Density-matrix bounds for sulfur trioxide (SO₃) along its umbrella motion at S, (8e, 8o)

The model geometry is planar D3h, with these bond lengths in Å: each S–O 1.44. The three bonds of S make equal angles θ with a plane through it, and are tilted rigidly, at fixed azimuths, to θ = 0°, 10°, 15°, 20°, 25°, 30° and 40°. At each point H is the Coulomb Hamiltonian of 8 electrons in the 8 natural orbitals of a ¹A′ CASSCF/def2-SVP solution, with 16 inner orbitals (10 a′, 6 a″) kept full. This finite model is defined by its integrals in double precision, and its lower bounds say nothing about the continuum.

Orbitals at 10° (Cs labels; main atomic weights; outer means beyond the valence shells):
1 (a′): σ(S–O1); O1 2p 59%, S 3s 16%
2 (a′): π(S–O); S 3p 38%, O1 2p 28%, O2/O3 2p 24%
3 (a′): nonbonding; O1 2p 58%, O2/O3 2p 32%
4 (a″): nonbonding; O2/O3 2p 87%, S 3p 9%
5 (a′): π*(S–O); O2/O3 2p 37%, S 3p 32%
6 (a′): σ*(S–O1); S 3s 23%, O1 2p 21%, S 3p 20%, non-valence 21%
7 (a″), 8 (a′): partly outer

E(θ) is H's lowest singlet eigenvalue, in millihartree (mEh) from −621.642 hartree. The correlation energy will mean its depth below the restricted Hartree–Fock solution of H that is reached from Φ, the closed-shell determinant of these orbitals with most weight in that state. How do the lower bounds hold up along this path, and do MP2 or coupled cluster fall below them?

Energy bounds are rounded outwards (lower ones down, upper ones up), and MP2, CCSD and CCSD(T) energies towards E. The bounds' gaps, and the percentages that follow, come from the printed numbers.

⟨H⟩ is linear in the one- and two-electron density matrices (the moments), so its minimum under conditions that every state obeys is a lower bound, here certified in interval arithmetic. The minimizing moments are called the optimum. With annihilators a, occupations n = a†a and their total N, ⟨B†B⟩ ≥ 0 for any linear combination B of monomials aa (D), a†a† (Q) or a†a (G). For aaa (T1) or a†aa (T2), the three-electron terms cancel in ⟨B†B + BB†⟩ ≥ 0. The moments are spin-invariant, and obey the sum rules ⟨X(N − 8)⟩ = ⟨XS_z⟩ = 0 for X = 1 or a†a.

Full CI gives the trial state Ψ (¹A′), which is numerically exact, so the gaps below are the lower bounds' own slack.
θ | natural occupations | weight of Φ | correlation energy | E ≤
0° | 1.98 1.97 1.97 1.96 0.06 0.03 0.01 0.01 | 0.94 | 109 | −132.816
10° | 1.98 1.97 1.95 1.95 0.09 0.03 0.02 0.02 | 0.92 | 120 | −121.560
15° | 1.98 1.97 1.94 1.93 0.12 0.03 0.02 0.02 | 0.91 | 129 | −100.165
20° | 1.98 1.97 1.92 1.90 0.15 0.03 0.03 0.02 | 0.89 | 138 | −66.313
25° | 1.98 1.96 1.90 1.86 0.20 0.04 0.03 0.02 | 0.86 | 150 | −16.927
30° | 1.98 1.98 1.97 1.21 0.80 0.03 0.02 0.02 | 0.58 | 224 | 42.040
40° | 1.98 1.98 1.97 1.09 0.92 0.03 0.02 0.01 | 0.53 | 243 | 149.304

Lower bounds, with each gap as a share of the correlation energy:
θ | DQ | DQG | DQG+T1 | DQG+T1+T2
0° | −370 (218%) | −139.83 (6.4%) | −135.10 (2.1%) | −133.117 (0.28%)
10° | −377 (213%) | −131.52 (8.3%) | −124.36 (2.3%) | −121.904 (0.29%)
15° | −367 (207%) | −112.24 (9.4%) | −103.49 (2.6%) | −100.542 (0.29%)
20° | −347 (203%) | −80.78 (10%) | −70.35 (2.9%) | −66.743 (0.31%)
25° | −315 (199%) | −34.05 (11%) | −21.87 (3.3%) | −17.448 (0.35%)
30° | −303 (154%) | 26.59 (6.9%) | 36.29 (2.6%) | 41.522 (0.23%)
40° | −248 (163%) | 137.52 (4.8%) | 144.29 (2.1%) | 148.712 (0.24%)
mean seconds | 0.3 | 0.5 | 1.3 | 9.2

Next is the DQG optimum, uncertified. An eigenvalue is the least value of a condition's mean square over B with coefficients of norm 1 (– if above −10⁻⁵).
θ | DQG gap | largest difference from Ψ's occupations | T1 eigenvalue | T2 eigenvalue | gap closed by T1
0° | 7.014 | 0.0076 | −0.0045 | −0.0075 | 67%
10° | 9.96 | 0.015 | −0.0065 | −0.011 | 72%
15° | 12.075 | 0.020 | −0.0081 | −0.014 | 72%
20° | 14.467 | 0.025 | −0.0098 | −0.016 | 72%
25° | 17.123 | 0.031 | −0.012 | −0.019 | 71%
30° | 15.45 | 0.034 | −0.0089 | −0.013 | 63%
40° | 11.784 | 0.023 | −0.010 | −0.015 | 57%

At 10°, Ψ has the leading weights |22220000⟩ 0.922, |22202000⟩ 0.014, |22022000⟩ 0.011 (digits are occupations of that point's natural orbitals, in order). The DQG optimum violates T1, for example on orbitals 1 [σ(S–O1)], 2 [π(S–O)], 5 [π*(S–O)] and 8 [partly outer]. Take B₁ = a₈↑a₅↑a₁↑ and B₂ = a₈↑a₅↑a₂↑ (braces are anticommutators).
rounded mean of | Ψ | DQG
{B₁†, B₁} = n₁↑n₅↑n₈↑ + (1−n₁↑)(1−n₅↑)(1−n₈↑) = 1 − n₁↑ − n₅↑ − n₈↑ + n₁↑n₅↑ + n₁↑n₈↑ + n₅↑n₈↑ | 0.0076 | 0.0052
{B₂†, B₂} = n₂↑n₅↑n₈↑ + (1−n₂↑)(1−n₅↑)(1−n₈↑) | 0.0043 | 0.0003
{B₁†, B₂} = [n₅↑n₈↑ − (1−n₅↑)(1−n₈↑)]a†₁↑a₂↑ = −(1 − n₅↑ − n₈↑)a†₁↑a₂↑ | −0.0034 | −0.0054
In the last column the cross term's size exceeds the Cauchy–Schwarz limit √(0.0052×0.0003) = 0.0012. For B = B₁ + B₂, ⟨B†B + BB†⟩ = 0.0052 + 0.0003 − 2×0.0054 = −0.0053, against 0.0051 in Ψ. Alone, this 2×2 block gives E ≥ −131.16, closing 3.6% of the gap.

That optimum also violates T2, for example on orbitals 1 [σ(S–O1)], 2 [π(S–O)], 5 [π*(S–O)] and 6 [σ*(S–O1)]. Take B₁ = a†₅↓a₆↑a₂↑ and B₂ = a†₅↓a₆↑a₁↑.
rounded mean of | Ψ | DQG
{B₁†, B₁} = n₂↑(1−n₅↓)n₆↑ + (1−n₂↑)n₅↓(1−n₆↑) = n₅↓ − n₂↑n₅↓ + n₂↑n₆↑ − n₅↓n₆↑ | 0.0121 | 0.0053
{B₂†, B₂} = n₁↑(1−n₅↓)n₆↑ + (1−n₁↑)n₅↓(1−n₆↑) | 0.0039 | −0.0003
{B₁†, B₂} = [(1−n₅↓)n₆↑ − n₅↓(1−n₆↑)]a†₂↑a₁↑ = −(n₅↓ − n₆↑)a†₂↑a₁↑ | 0.0062 | 0.0050
The last column's −0.0003 for B₂ is already impossible, and the cross term makes it worse. For B = B₁ − B₂, ⟨B†B + BB†⟩ = 0.0053 − 0.0003 − 2×0.0050 = −0.0050, against 0.0036 in Ψ. Alone, this 2×2 block gives E ≥ −131.31, closing 2.1% of the gap.

At 25°, where the DQG gap is largest in mEh, Ψ has the leading weights |22220000⟩ 0.856, |22202000⟩ 0.048, |22022000⟩ 0.023. The DQG optimum violates T1, for example on orbitals 2 [π(S–O)], 5 [π*(S–O)] and 6 [σ*(S–O2, S–O3)]. For B = a₆↑a₅↑a₂↑, {B†, B} = n₂↑n₅↑n₆↑ + (1−n₂↑)(1−n₅↑)(1−n₆↑) = 1 − n₂↑ − n₅↑ − n₆↑ + n₂↑n₅↑ + n₂↑n₆↑ + n₅↑n₆↑ has the mean 0.004 in Ψ, but −0.005 in that optimum. Alone, this inequality gives E ≥ −33.57, closing 2.8% of the gap.

That optimum also violates T2, for example on orbitals 2 [π(S–O)] and 5 [π*(S–O)]. For B = a†₂↓a₅↑a₂↑, {B†, B} = n₂↑(1−n₂↓)n₅↑ + (1−n₂↑)n₂↓(1−n₅↑) = n₂↓ − n₂↑n₂↓ + n₂↑n₅↑ − n₂↓n₅↑ has the mean 0.005 in Ψ, but −0.005 in that optimum. Alone, this inequality gives E ≥ −33.60, closing 2.6% of the gap.

At 40°, Ψ has the leading weights |22220000⟩ 0.526, |22202000⟩ 0.439, |22020200⟩ 0.0030. The DQG optimum violates T1, for example on orbitals 1 [π(S–O1)], 3 [mixed], 5 [nonbonding] and 7 [mixed]. Take B₁ = a₇↑a₅↑a₃↓ and B₂ = a₇↑a₅↑a₁↓.
rounded mean of | Ψ | DQG
{B₁†, B₁} = n₃↓n₅↑n₇↑ + (1−n₃↓)(1−n₅↑)(1−n₇↑) = 1 − n₃↓ − n₅↑ − n₇↑ + n₃↓n₅↑ + n₃↓n₇↑ + n₅↑n₇↑ | 0.0081 | 0.0003
{B₂†, B₂} = n₁↓n₅↑n₇↑ + (1−n₁↓)(1−n₅↑)(1−n₇↑) | 0.0043 | 0.0000
{B₁†, B₂} = [n₅↑n₇↑ − (1−n₅↑)(1−n₇↑)]a†₃↓a₁↓ = −(1 − n₅↑ − n₇↑)a†₃↓a₁↓ | 0.0034 | 0.0038
In the last column B₂ has a mean square of about zero, which by Cauchy–Schwarz leaves no room for such a cross term. For B = B₁ − B₂, ⟨B†B + BB†⟩ = 0.0003 + 0.0000 − 2×0.0038 = −0.0073, against 0.0056 in Ψ. Alone, this 2×2 block, the better of two tried, gives E ≥ 137.60, closing 0.7% of the gap.

MP2, CCSD (iterated from the CISD amplitudes) and CCSD(T) are floating-point values for the same H, on the restricted Hartree–Fock solution that Φ relaxes to. A value below a lower bound is marked with the first rung that shows it. Unmarked values lie above E.
θ | HOMO–LUMO gap (hartree) | MP2 | CCSD | CCSD(T)
0° | 0.76 | −108.6 | −131.69 | −132.43
10° | 0.64 | −92.4 | −120.04 | −121.11
15° | 0.58 | −67.2 | −98.30 | −99.66
20° | 0.53 | −28.3 | −64.0 | −65.73
25° | 0.48 | 28.2 | −13.8 | −16.22
30° | 0.32 | 151.3 | 46.0 | 39.1 < DQG+T1+T2
40° | 0.29 | 263.7 | 157.5 | 146.4 < DQG+T1+T2
CCSD(T) is below this H's exact energy at 30° and 40°, at 30° by at least 41.522 − 39.1 = 2.422 mEh (1.1% of the correlation energy).

One point's lower bound and another's upper bound enclose E(40°) − E(0°), which the trial energies put at 282.12.
conditions | at least | at most | width over that
DQG | 137.52 − (−132.816) = 270.336 | 149.304 − (−139.83) = 289.134 | 6.7%
DQG+T1 | 144.29 − (−132.816) = 277.106 | 149.304 − (−135.10) = 284.404 | 2.6%
DQG+T1+T2 | 148.712 − (−132.816) = 281.528 | 149.304 − (−133.117) = 282.421 | 0.32%
DQG proves that 0° is the lowest of these points in this orbital space, whereas DQ cannot rule out 10°, 15°, 20°, 25°, 30° or 40°.